Ground-state bootstrap of a loop of four Josephson junctions

Superconducting islands 1, 2 and 3 and the ground, 0, are joined by the junctions 1–0, 1–2 (area 0.5), 2–3 (area 2, flux phase π/2) and 3–0. A junction of the default area, 1, has capacitance C and Josephson energy 10, in units of e²/2C. A further capacitance 2C joins 2–3. H = 4nᵀc⁻¹n + V, where c is the capacitance matrix in units of C, nⱼ = −i ∂/∂φⱼ counts Cooper pairs, with no cut-off, and
  V = −10 cos φ₁ − 10 cos φ₃ − 5 cos(φ₁ − φ₂) + 20 sin(φ₂ − φ₃).
Bound the ground energy E₀ on both sides.

Bounds, including derived ones, are rounded outwards (lower ones down, upper ones up). Gaps and growth factors come from the printed numbers.

Here c = [1.5, −0.5, 0; −0.5, 4.5, −4; 0, −4, 5], so the charging energy is (52n₁² + 40n₁n₂ + 32n₁n₃ + 60n₂² + 96n₂n₃ + 52n₃²)/17. For an angle θ, write i[H, θ] = 2κm with [θ, m] = i, and V′ = i[m, V]. The stationarity of m sin tθ is the recursion 2κt⟨m cos tθ m⟩ = ⟨V′ sin tθ⟩ − ½κt³⟨cos tθ⟩. For instance, at t = 1:
  θ = φ₁: κ = 52/17, m = (13n₁ + 5n₂ + 4n₃)/13, V′ = (130 sin φ₁ + 40 sin φ₃ + 40 sin(φ₁ − φ₂) + 20 cos(φ₂ − φ₃))/13
    ⟨m cos θ m⟩ = (1105 − 338⟨cos φ₁⟩ + 340⟨cos φ₂⟩ − 1105⟨cos 2φ₁⟩ − 340⟨cos(φ₁ + φ₃)⟩ + 340⟨cos(φ₁ − φ₃)⟩ − 340⟨cos(2φ₁ − φ₂)⟩ + 170⟨sin(φ₁ + φ₂ − φ₃)⟩ + 170⟨sin(φ₁ − φ₂ + φ₃)⟩)/1352
  θ = φ₁ − φ₂: κ = 72/17, m = (4n₁ − 5n₂ − 4n₃)/9, V′ = (40 sin φ₁ − 40 sin φ₃ + 45 sin(φ₁ − φ₂) − 20 cos(φ₂ − φ₃))/9
    ⟨m cos θ m⟩ = (765 + 680⟨cos φ₂⟩ − 340⟨sin(φ₁ − φ₃)⟩ − 648⟨cos(φ₁ − φ₂)⟩ − 680⟨cos(2φ₁ − φ₂)⟩ + 680⟨cos(φ₁ − φ₂ + φ₃)⟩ − 680⟨cos(φ₁ − φ₂ − φ₃)⟩ − 765⟨cos(2φ₁ − 2φ₂)⟩ − 340⟨sin(φ₁ − 2φ₂ + φ₃)⟩)/2592

For a real periodic F, H is the local energy ε = (H exp F)/exp F plus a positive form in the operators ∂ⱼ − ∂ⱼF. Take
  F = cos φ₁ + cos φ₃ + 0.5 cos(φ₁ − φ₂) − 3 sin(φ₂ − φ₃)
  ∂₁F = −sin φ₁ − 0.5 sin(φ₁ − φ₂)
  ∂₂F = 0.5 sin(φ₁ − φ₂) − 3 cos(φ₂ − φ₃)
  ∂₃F = −sin φ₃ + 3 cos(φ₂ − φ₃)
  ε = (−133 − 118 cos φ₁ − 16 cos φ₂ + 12 sin φ₂ − 118 cos φ₃ + 26 cos 2φ₁ + 16 cos(φ₁ + φ₃) − 16 cos(φ₁ − φ₃) + 12 sin(φ₁ − φ₃) − 49 cos(φ₁ − φ₂) + 292 sin(φ₂ − φ₃) + 26 cos 2φ₃ + 16 cos(2φ₁ − φ₂) − 12 sin(φ₁ + φ₂ − φ₃) − 16 cos(φ₁ − φ₂ + φ₃) − 12 sin(φ₁ − φ₂ + φ₃) + 16 cos(φ₁ − φ₂ − φ₃) − 12 sin(φ₂ − 2φ₃) + 9 cos(2φ₁ − 2φ₂) + 12 sin(φ₁ − 2φ₂ + φ₃) − 72 cos(2φ₂ − 2φ₃))/17
A sum of squares proves ε ≥ −32.7, so E₀ ≥ −32.7.

At level L, an operator O combines products of up to L of V's exponentials, and of up to L − 1 with one nⱼ. Every state has ⟨O†O⟩ ≥ 0, and the ground state is stationary and has ⟨O†[H, O]⟩ ≥ 0 too. The least and greatest ⟨H⟩ that they allow bound E₀, by exactly checked semidefinite duals. The gap is from the lower bound to the best trial energy, relative to the zero-point energy, E₀ − min V ≈ 11.1.

L | operators | lower, from ⟨O†O⟩ alone | lower | upper | gap | seconds
1 | 12 | −32.00 | −31.87 | none | 0.060 | 0.1
2 | 62 | −31.238 | −31.2143 | −29.33 | 8.2×10⁻⁴ | 39

Trial states give E₀ ≤ −25.79 (a product state) and E₀ ≤ −31.2052 (all |nⱼ| ≤ 9). With constraints left out at level 2:

restriction | lower | distance from the best trial energy grows by
⟨O†[H, O]⟩ ≥ 0 only at level 1, stationarity kept | −31.236 | ×3.4
no new operator uses φ₁ | −31.245 | ×4.4
no new operator uses φ₂ − φ₃ | −31.233 | ×3.1

The constraints bound other means too. The last two columns are uncertified.

mean of | certified at level 2, with ⟨H⟩ ≤ the trial energy | an optimum of ⟨O†O⟩ ≥ 0 at level 1 | product state
cos φ₁ | [0.7735, 0.7765] | 0.78 | 0.78
cos(φ₁ − φ₂) | [0.5251, 0.5282] | 0.53 | 0.49
sin(φ₂ − φ₃) | [−0.91682, −0.91620] | −0.92 | −0.74
cos φ₃ | [0.7735, 0.7765] | 0.78 | 0.84

With a flux phase of 0 on junction 2–3 instead, level 2 and a trial state put E₀ in [−33.3270, −33.3190], lower by at least 2.10. With a flux phase of π on junction 2–3 instead, level 2 and a trial state put E₀ in [−26.952, −26.933], higher by at least 4.25. The harmonic approximation min V + ½Σω, with min V ≈ −42.323 and ω ≈ 6.40, 8.23, 8.69, gives −30.663, which is provably too high.